Ground state of 3 logarithmic charges on the interval (−1, 1) beside 3 fixed charges

3 classical unit charges move on the interval (−1, 1), with the pair energy −ln|x − x′|. Each also has the energy U(x) = −(1/2) ln|x + 1| − 2 ln|x| − ln|x − 1|, from a charge 1/2 fixed at −1, a charge 2 fixed at 0 and a charge 1 fixed at 1. Find the lowest energy E₀, and how many charges lie on each side of 0.

Bounds, including the cost of any other n, are rounded outwards (lower ones down, upper ones up). Gaps come from the printed bounds.

With the order fixed, and the number n of charges left of 0, every term is convex, so the energy lies above its tangent plane and a stationary point is that sector's minimum. Following Stieltjes, let y = Π(x − x_i). The force on x_i from the other mobile charges is y″/(2y′), and must equal U′ = −(1/2)/(x + 1) − 2/x − 1/(x − 1). So (x³ − x)y″ + (7x² + x − 4)y′ vanishes at all 3 zeros of y, and is a multiple of y. The leading power fixes the factor as 27x + λ, with λ still free.

Moving 27xy to the left leaves a tridiagonal eigenvalue problem for λ:
1 ↦ −27x
x ↦ −20x² + x − 4
x² ↦ −11x³ + 2x² − 10x
x³ ↦ 3x³ − 18x²
The leading minors of λ minus this matrix, by the three-term recursion, are
λ
λ² − λ − 108
λ³ − 3λ² − 306λ + 216
λ⁴ − 6λ³ − 495λ² + 1332λ + 20736

The last has 4 real roots. Each gives a y with a different n, as isolating its zeros in interval arithmetic shows, so every sector is covered. Σx and E use the unrounded zeros.
λ | Σx | zeros | n | E, at least
−19.767 | −2.07 | −0.945, −0.726, −0.399 | 3 | 6.6380
−5.563 | −0.778 | −0.924, −0.618, 0.763 | 2 | 3.790286
8.129 | 0.466 | −0.878, 0.505, 0.839 | 1 | 4.6516
23.201 | 1.836 | 0.325, 0.631, 0.88 | 0 | 9.3969
Each sector attains its E, so 3.790286 ≤ E₀ ≤ 3.790287, with n = 2. Any other n costs at least 0.86 more. For n = 2, y ≈ x³ + 0.7784x² − 0.6057x − 0.4355.

Cluster bounds, for comparison. Averaging over all subsets of m charges, E is 6/(m(m − 1)) times the mean energy of a subset in the weaker field tU, with t = (m − 1)/2. The same equation gives a subset's minimum. The last column is the gap per pair, relative to the unit coupling.
m | t | best positions | minimum | factor | lower bound | gap
2 | 1/2 | −0.876, 0.759 | 0.69409 | 3 | 2.082 | 57%